Laser alignment of 3-methyleneoxetane at 50 GW/cm²

Treat 3-methyleneoxetane (SMILES C=C1COC1) as a rigid rotor with polarizabilities 9.49, 7.9 and 5.96 Å³ along its principal axes of inertia a, b and c (B3LYP/def2-SVPD), in a linearly polarized, nonresonant laser. With no angular momentum about the polarization, a state is a function of the polarization's direction n = (x, y, z) in that frame. In GHz, with L = −i n×∇ on the unit sphere, rounded rotational constants, a coupling of 0.3163 per Å³·GW/cm² and an isotropic shift dropped,

H = 11.9 L_x² + 4.68 L_y² + 3.52 L_z² − 55.8x² − 30.7y².

Ignoring nuclear spin, bound the ground level E, the distance δ to the lowest level that is odd under n → −n, and the alignment ⟨x²⟩. All claims are about this model, not about experiment.

Bounds, including derived ones, are rounded outwards (lower ones down, upper ones up). Percentages come from the printed numbers.

Write X = x², Y = y² and Z = z², so that X + Y + Z = 1. Since ‖(iL_x − w·yz)ψ‖² ≥ 0, L_x² ≥ w(Z − Y) − w²YZ for any real w, and cyclically for the other axes. The choices w = (−0.555, 2.7, −2.145) give

11.9 L_x² ≥ −6.6045(Z − Y) − 3.6654975YZ,
4.68 L_y² ≥ 12.636(X − Z) − 34.1172ZX,
3.52 L_z² ≥ −7.5504(Y − X) − 16.195608XY,

so H ≥ U ≈ −35.614X − 31.646Y − 19.241Z − 3.665YZ − 34.117ZX − 16.196XY. A quadratic on a triangle is lowest at a corner, or at a stationary point of an edge or of the inside. The corners give −35.614, −31.646 and −19.241, and the stationary points −37.921 at (0.74, 0, 0.26), −37.922 at (0.622, 0.378, 0) and −37.930 at (0.678, 0.194, 0.127). Hence E ≥ −37.94, where the potential alone gives −55.8.

The table shows what each square is worth, with the other w's optimized again. If the w's add to zero, U is the local energy of the exponential of a quadratic form, as in Barta's method. Slack is the distance to the best upper bound below, −35.6229558, relative to the zero-point energy 20.2.

choice | bound | slack
all three free | −37.94 | 11%
sum zero: (−0.555, 2.7, −2.145) | −37.94 | 11%
without 11.9 L_x² | −38.50 | 14%
without 4.68 L_y² | −44.16 | 42%
without 3.52 L_z² | −41.50 | 29%

Here the third free parameter gains almost nothing over Barta's form.

From above, |x|² has ⟨x²⟩ = 5/7 and energy 8.2·4/3 − 55.8·5/7 − 30.7/7, so E ≤ −33.30, too high by 11% of the zero-point energy. To converge, keep the spherical harmonics of one parity up to degree J (Ritz's upper bound), and among the rest replace the potential by −55.8. That lowers H and leaves only degree J + 2 coupled, while higher degrees lie above 3.52(J + 4)(J + 5) − 55.8.

J (even, odd) | E | odd level | δ | time
0, 1 | [−43, −28] | [−35.6, −31.4] | [−8, 12] | 10 ms
2, 3 | [−35.73, −35.32] | [−33.967, −33.909] | [1.35, 1.83] | 10 ms
4, 5 | [−35.6234, −35.6204] | [−33.95637, −33.95614] | [1.6640, 1.6673] | 20 ms
6, 7 | [−35.6229622, −35.6229558] | [−33.95634124, −33.95634092] | [1.66661, 1.66663] | 20 ms

This passes the three squares at J = 2. Without the laser δ would be 8.2, so it is now 0.20 of that. E is concave in the coefficient 55.8 of −x², with slope −⟨x²⟩. It is at least −35.2458 at 55.2 and −36.0024 at 56.4, and at most −35.6229 midway. So (−35.2458 + 35.6229)/0.6 ≤ ⟨x²⟩ ≤ (−35.6229 + 36.0024)/0.6, and the a axis of 3-methyleneoxetane has 0.6285 ≤ ⟨x²⟩ ≤ 0.6325. The last Ritz state has means (0.631, 0.204, 0.166) for (X, Y, Z), uncertified.

Gaps and ratios use the printed bounds unless stated. Intermediate decimals and uncertified values are each rounded from full precision.